Delsarte–Yudin and Cohn–Woo three-point bounds for 86 particles on the sphere S¹⁵ with the Riesz repulsion 1/r^(3/2)

N = 86 classical particles lie on the unit sphere in ℝ¹⁶, and r is the chord between two. The energy E sums 1/r^(3/2) over all 3655 pairs, and E₀ is its minimum.

Bounds are rounded outwards (lower ones down, upper ones up). The percentages that pairs and triples leave or close come from the printed bounds.

With t = x·y = 1 − r²/2, a pair has f(t) = 1/(2 − 2t)^(3/4). The zonal polynomials of S¹⁵ are P₁ = t, P₂ = (16t² − 1)/15, P₃ = (6t³ − t)/5, P₄ = (120t⁴ − 36t² + 1)/85, … By the addition theorem, each structure factor S_k = 1 + (1/43) Σ_pairs P_k(t) is a sum of squares. For h = Σ c_k P_k,
E = 3698 c₀ − 43 h(1) + Σ_pairs (f − h) + 43 Σ_(k≥1) c_k S_k,
so E₀ ≥ 3698 c₀ − 43 h(1) if h ≤ f and c₁, c₂, … ≥ 0.

Where should h touch f? The uniform moments are ⟨t^j⟩ = 0, 1/16, 0, 1/96, … If S₁ to S_m vanished, a particle's 85 partners would have Σ t^j = 86⟨t^j⟩ − 1 = −1, 35/8, −1, −5/48, … up to j = m. Rule m, the Gauss or Radau quadrature for these sums, puts w partners at each root t of a polynomial. As f's derivatives are nonnegative, its Hermite interpolant there is an h ≤ f. Each has c_k ≥ 0, and proves E₀ ≥ 43 Σ w f. The last column is the rule's own 1 + Σ w P_(m+1)(t), which no real configuration can make negative. All entries are calculated from the unrounded t and w.
m | polynomial | t (w) | f(t) | lower bound | S_(m+1)
1 | 85t + 1 | −0.012 (85) | 0.5894 | 2154.2 | −4.7
2 | (t + 1)(224t − 9) | −1 (4.24), 0.040 (80.76) | 0.3536, 0.6132 | 2193.7 | −3.9
3 | 184t² + 40t − 9 | −0.355 (25.78), 0.138 (59.22) | 0.4734, 0.6645 | 2216.90 | 0.76
At m = 4 the rule needs w = −1.3 at t = −1. Rule 3 has S₅ = 1.5, S₆ = 1.1, S₇ = 0.82, S₈ = 0.99, S₉ = 1.1, and nothing negative up to k = 16, so by duality those degrees add nothing.

For an explicit h of degree 3, round the nodes to −0.35, −0.35, 0.15, 0.15 (doubled where h is tangent). Calculated unrounded and shown to 5 decimals, f's divided differences are
order 0: 0.47476, 0.47476, 0.67168, 0.67168
order 1: 0.26376, 0.39384, 0.59266
order 2: 0.26016, 0.39765
order 3: 0.27498
h = 0.47476 + 0.26376(t + 0.35) + 0.26016(t + 0.35)² + 0.27498(t + 0.35)²(t − 0.15)
= 0.59389 + 0.45068t + 0.4114t² + 0.27498t³
= 0.61961 + 0.49651 P₁ + 0.38568 P₂ + 0.22915 P₃.
Here f − h = (t + 0.35)²(t − 0.15)² f⁽⁴⁾(ξ)/24 ≥ 0, h(1) = 1.73095 and E₀ ≥ 2216.8.

Could real particles follow rule 3? Call its shells A, B. The polynomials ℓ_a = Σ ℓ_ak P_k that are 1 on shell a and 0 on the others are 0.2795 − 2.029 P₁, 0.7205 + 2.029 P₁. Sums of their products would be uniform averages, so a pair in shell c, at t, would carry 86 Σ ℓ_ak ℓ_bk P_k(t)/n_k − ℓ_a(1)δ_bc − ℓ_b(1)δ_ac triangles with the other sides a and b, where n_k = 1, 16 counts harmonics. The table uses the unrounded t and ℓ.
ab on c | Gram determinant | count
AA on A | 0.532 | 2.357
AB on A | 0.764 | 22.426
BB on A | 0.822 | 36.791
AA on B | 0.764 | 9.764
AB on B | 0.822 | 16.019
BB on B | 0.948 | 42.198
The counts aren't all integers. About one particle, each of its B partners would see others at azimuthal cosines −0.381 (×16.019), 0.121 (×42.198), so (from the unrounded values) their structure factors on S¹⁴ would start 0, 0, 0.23, 0.94, 1.39, 1.

For three distinct particles x, y, z let u = x·y, v = x·z, p = y·z − uv and q = (1 − u²)(1 − v²). The zonal polynomials of the azimuths about x become Q₀ = 1, Q₁ = p, Q₂ = (15p² − q)/14, Q₃ = (17p³ − 3pq)/14, Q₄ = (323p⁴ − 102p²q + 3q²)/224, Q₅ = (399p⁵ − 190p³q + 15pq²)/224, … Averaged over triples, M_k[i, j] = 84⟨u^i v^j Q_k⟩ + ⟨u^(i+j) (1 − u²)^k⟩ is positive semidefinite, by the same addition theorem, and the Gram determinant requires q ≥ p². A semidefinite program adds this up to total degree D, and interval arithmetic verifies its bound.
D | moments | nearest shells t (w) with w > 0.06, uncertified | lower bound | seconds
6 | 22 | −0.36 (25.8), 0.14 (59.2) | no gain | 0.1
8 | 40 | −0.36 (25.8), 0.14 (59.2) | no gain | 0.3
10 | 66 | −0.36 (25.8), 0.14 (59.2) | no gain | 0.5
12 | 101 | −0.36 (25.8), 0.14 (59.2) | no gain | 1.5

The best of 237 numerical descents has, numerically, 86 inequivalent sites, with t from −0.558 to 0.329. Its verified energy gives 2216.90 ≤ E₀ ≤ 2218.22. Random positions average 2279.50, so the correlation energy (the amount that the upper bound saves) is 61.28. Pairs alone leave 2.2% of the correlation energy. Triples close 0% of that at D = 6, 0% at D = 8, 0% at D = 10 and 0% at D = 12, leaving 2.2%.